Relaxation rate of a birth–death process with stimulated and spontaneous emission

A count n = 0, 1, 2, … rises by one at rate b(n) = 2n(n − 1) + 6(n + 1) (pairwise autocatalysis + stimulated and spontaneous emission) and falls by one at rate d(n) = 6n + 0.2n(n − 1)(n − 2) (decay + three-body loss). Bound the generator's gap Δ, with no cut-off on n.

Bounds are rounded outwards (lower ones down, upper ones up), and the constant B in Hardy's inequality is rounded up. Percentages come from the printed bounds.

For any observable f, the differences f(n+1) − f(n) decay under a tridiagonal matrix whose row n is −d(n), a(n) = b(n) + d(n+1), −b(n+1). Constants drop out, so its lowest level is Δ. A positive trial vector with successive ratios v(n) gives Chen's Barta-type bound Δ ≥ inf κ(n), κ = a(n) − d(n)/v(n−1) − b(n+1)v(n).
With v = 1, κ = 0.6n² − 4.6n, and runs 0, −4, −6.8, −8.4, −8.8, −8, −6, …. Its least value is at n = 4, and gives no bound.

From π(n+1)/π(n) = b(n)/d(n+1), the equilibrium π runs 0.0276, 0.0276, 0.0276, 0.0317, 0.0396, 0.0509, 0.0645, 0.0783, 0.0897, 0.0962, 0.0962, 0.0896, 0.0779, 0.0633, 0.0481, 0.0343, 0.0231, 0.0146, 0.0088, 0.0050, 0.0027, …, with median 9. Hardy's inequality gives Δ ≥ 1/(4B), where B is the largest product of a tail's probability and the resistance Σ1/(πb) between it and the median. From the unrounded π, the largest on each side are 0.0553 × 6.58 for n ≤ 1 and 0.280 × 0.131 for n ≥ 12. So Δ ≥ 1/(4 × 0.364) ≥ 0.686.

To force κ ≥ x, take p(n) = b(n+1)v(n) from the pivots p(n) = a(n) − x − b(n)d(n)/p(n−1):
n | b | d | a | p at x = 2.1, rounded down | at 2.11, up
0 | 6 | 0 | 12 | 9.9 | 9.89
1 | 12 | 6 | 24 | 14.627 | 14.61
2 | 22 | 12 | 41.2 | 21.051 | 21.021
3 | 36 | 19.2 | 64.8 | 29.865 | 29.809
4 | 54 | 28.8 | 96 | 41.825 | 41.718
5 | 76 | 42 | 136 | 57.582 | 57.377
6 | 102 | 60 | 186 | 77.616 | 77.228
7 | 132 | 84 | 247.2 | 102.24 | 101.52
8 | 166 | 115.2 | 320.8 | 131.65 | 130.33
9 | 204 | 154.8 | 408 | 166.02 | 163.59
10 | 246 | 204 | 510 | 205.62 | 201.13
11 | 292 | 264 | 628 | 250.99 | 242.62
12 | 342 | 336 | 763.2 | 303.26 | 287.47
13 | 396 | 421.2 | 916.8 | 364.69 | 334.48
14 | 454 | 520.8 | 1090 | 439.55 | 381
15 | 516 | 636 | 1284 | 535.28 | 420.54
16 | 582 | 768 | 1500 | 662.86 | 435.03
17 | 652 | 918 | 1739.2 | – | 361.25
18 | 726 | 1087.2 | 2002.8 | – | −184.24
As p(16) ≥ b(17), continue with v = 1. Then κ(17 + j) − 2.1 ≥ 0.6j² + 15.8j + 93.1 ≥ 0, so Δ ≥ 2.1. The pivot −184.24 shows that a finite block has a level at or below 2.11, so Δ ≤ 2.11.

The same two tests, with x optimized:
pivots kept | tail v | Δ ≥ | Δ ≤ | width over the best upper bound | seconds
4 | 1 | none | 4.30 | – | 0.04
7 | 1 | none | 2.75 | – | 0.04
11 | 1 | 0.939 | 2.25 | 62% | 0.04
14 | 1 | 2.038 | 2.144 | 5.0% | 0.04
18 | 1 | 2.1045 | 2.1112 | 0.32% | 0.04
21 | 1 | 2.10706 | 2.10775 | 0.033% | 0.04
25 | 1 | 2.10726 | 2.10729 | 0.0014% | 0.04

So 2.10726 ≤ Δ ≤ 2.10729, a width of 0.0014% of the upper bound. Hardy reaches 33% of that bound. The test function n has ⟨b⟩/Var n ≈ 239.3/17.94, about 6.33 times that bound (uncertified).